⁶⁴Ga in the p3/2–f5/2–p1/2 shell model with a Gaussian force, spin 4

⁶⁴Ga is modelled as three protons and five neutrons outside an inert ⁵⁶Ni core, in the finite basis of the orbits 1p3/2, 0f5/2 and 1p1/2 at ε = 0, 0.8 and 1.1 MeV. They interact only through the force v exp(−r₁₂²/(0.8 b)²), for oscillator orbitals of length b, with v = −48, −32, 0 and 0 MeV in triplet-even, singlet-even, triplet-odd and singlet-odd states. Bound E, the lowest of the 3,423 levels with spin I = 4.

Bounds are rounded outwards (lower ones down, upper ones up). Gaps come from the printed numbers, and each set of other percentages is rounded to sum to 100%, counting any unlisted rest.

Diagonal elements of the interaction V, in MeV:
p3/2–p3/2, J = 0…3: −1.25, −1.17, −0.37, −1.66
p3/2–f5/2, J = 1…4: −2.04, −0.96, −0.63, −0.96 (T = 0) and 0, −0.13, −0.05, −0.51 (T = 1)
p3/2–p1/2, J = 1, 2: −1.98, −1.66 (T = 0) and 0, −0.74 (T = 1)
f5/2–f5/2, J = 0…5: −1.15, −1.17, −0.38, −0.78, −0.16, −1.62
f5/2–p1/2, J = 2, 3: −0.59, −1.34 (T = 0) and −0.45, −0.04 (T = 1)
p1/2–p1/2, J = 0, 1: −0.63, −1.33
Between J = 0 pairs in p3/2, f5/2, p1/2, V ≈ [−1.25, −0.47, −0.89; −0.47, −1.15, −0.33; −0.89, −0.33, −0.63].

Average over all determinants of protons (p3/2)³, neutrons (p3/2)⁴ (f5/2)¹. Pair counts times means of the unrounded V, isospin 0 then 1, are 7.5·(−1.5116) + 13.5·(−0.5162) for p3/2–p3/2 and 1.5·(−0.9995) + 5.5·(−0.2308) for p3/2–f5/2. With Σε = 0.8, this centroid, taken without regard to spin, is −20.27.

H is the sum over 28 pairs of V + (ε₁ + ε₂)/7, whose lowest eigenvalues, with their (J, T), are at least −2.887 (1, 0), −2.522 (1, 0), −2.075 (0, 1) and −1.825 (2, 0). So E ≥ 28·(−2.887) ≥ −80.84. By Yang's bound one pair state holds at most 8·18/(2·24) = 3 pairs, so filling the multiplets gives E ≥ 9·(−2.887) + 9·(−2.522) + 9·(−2.075) + 1·(−1.825) ≥ −69.19.

Minimizing ⟨H⟩ over two-body density matrices that obey necessary conditions gives a lower bound. Coupled to good angular momentum, the matrix has 63 entries, with ⟨I²⟩ = 20 (which fixes the spin only on average) and ⟨T²⟩ ≥ 2. D, Q and G require ⟨O†O⟩ ≥ 0 for O = aa, a†a† and a†a, and T1 and T2 require ⟨O†O + OO†⟩ ≥ 0 for a†a†a† and a†a†a, in blocks labelled by the rank and isospin of O. Where a row's optimum clearly violates a block not yet imposed, one is named. The last row gives up isospin averaging, to fix exactly Z = 3 valence protons.
conditions | blocks, largest size | E ≥ | gap | violated eigenvalue | time
D | 10, 5 | −51.76 | 1021% | G(1, 0): −2.6 | 30 ms
DQ | 20, 5 | −51.76 | 1021% | G(1, 0): −2.6 | 40 ms
DG | 22, 8 | −27.55 | 159% | T2(3/2, 1/2): −0.19 | 70 ms
DQG | 32, 8 | −27.55 | 159% | T2(3/2, 1/2): −0.19 | 80 ms
+T1 | 45, 22 | −27.48 | 157% | T2(3/2, 1/2): −0.15 | 0.2 s
+T2 | 60, 66 | −25.60 | 90% | – | 0.9 s
+sharp Z | 64, 130 | −24.65 | 56% | – | 11 s
From above, diagonalization (10,435 states, 0.7 s) gives −23.08. So −24.65 ≤ E ≤ −23.08 MeV, with the lower bound from the +sharp Z row, whose own certificate isn't printed. Gaps to that upper bound are shares of 2.81 MeV, the trial state's gain below the centroid.

In the trial state, the DQG certificate's squares make up its gap of 4.47 MeV (G 84%, D 16%). Of its 12 G blocks, these matter most. Listed, from unrounded values, are the lowest eigenvalue at the DQ optimum, the MeV lost if the block is dropped, its squares' value in the trial state, and the main transitions in its leading square.
block | eigenvalue | loss | value | transitions
(1, 0) | −2.63 | 3.6 | 0.67 | 36% p3/2→p3/2, 24% p1/2→p3/2, 19% f5/2→p3/2
(1, 1) | −0.85 | 2.4 | 1.77 | 30% p3/2→p3/2, 23% p1/2→p3/2, 22% f5/2→f5/2
(2, 0) | −2.48 | 0.71 | 0.29 | 41% f5/2→p3/2, 33% f5/2→p1/2, 11% p1/2→f5/2
(2, 1) | −0.56 | 0.51 | 0.54 | 29% f5/2→p1/2, 26% p1/2→p3/2, 17% f5/2→p3/2
(3, 0) | −2.35 | 0.31 | 0.42 | 70% f5/2→f5/2, 27% f5/2→p1/2
(0, 1) | −1.08 | 0.034 | 0.08 | 96% f5/2→f5/2

The orbits' occupations (uncertified), and the number of pairs in the fullest J = 0 isotriplet:
optimum | p3/2 | f5/2 | p1/2 | pairs
DQ | 3.29 | 2.90 | 1.81 | 19.00
DQG | 4.36 | 1.96 | 1.68 | 2.12
+T1 | 4.30 | 2.07 | 1.63 | 2.10
+T2 | 5.21 | 1.24 | 1.55 | 2.15
diagonalization | 5.35 | 1.17 | 1.48 | 1.86

With ⟨H⟩ ≤ −23.08 added, the last rung proves that the lowest state has, on average, 3.18 to 6.52 nucleons in p3/2, 0.33 to 3.34 in f5/2 and 0.25 to 3.05 in p1/2. So p3/2 holds at least 0.48 fewer than the 7 of simple filling.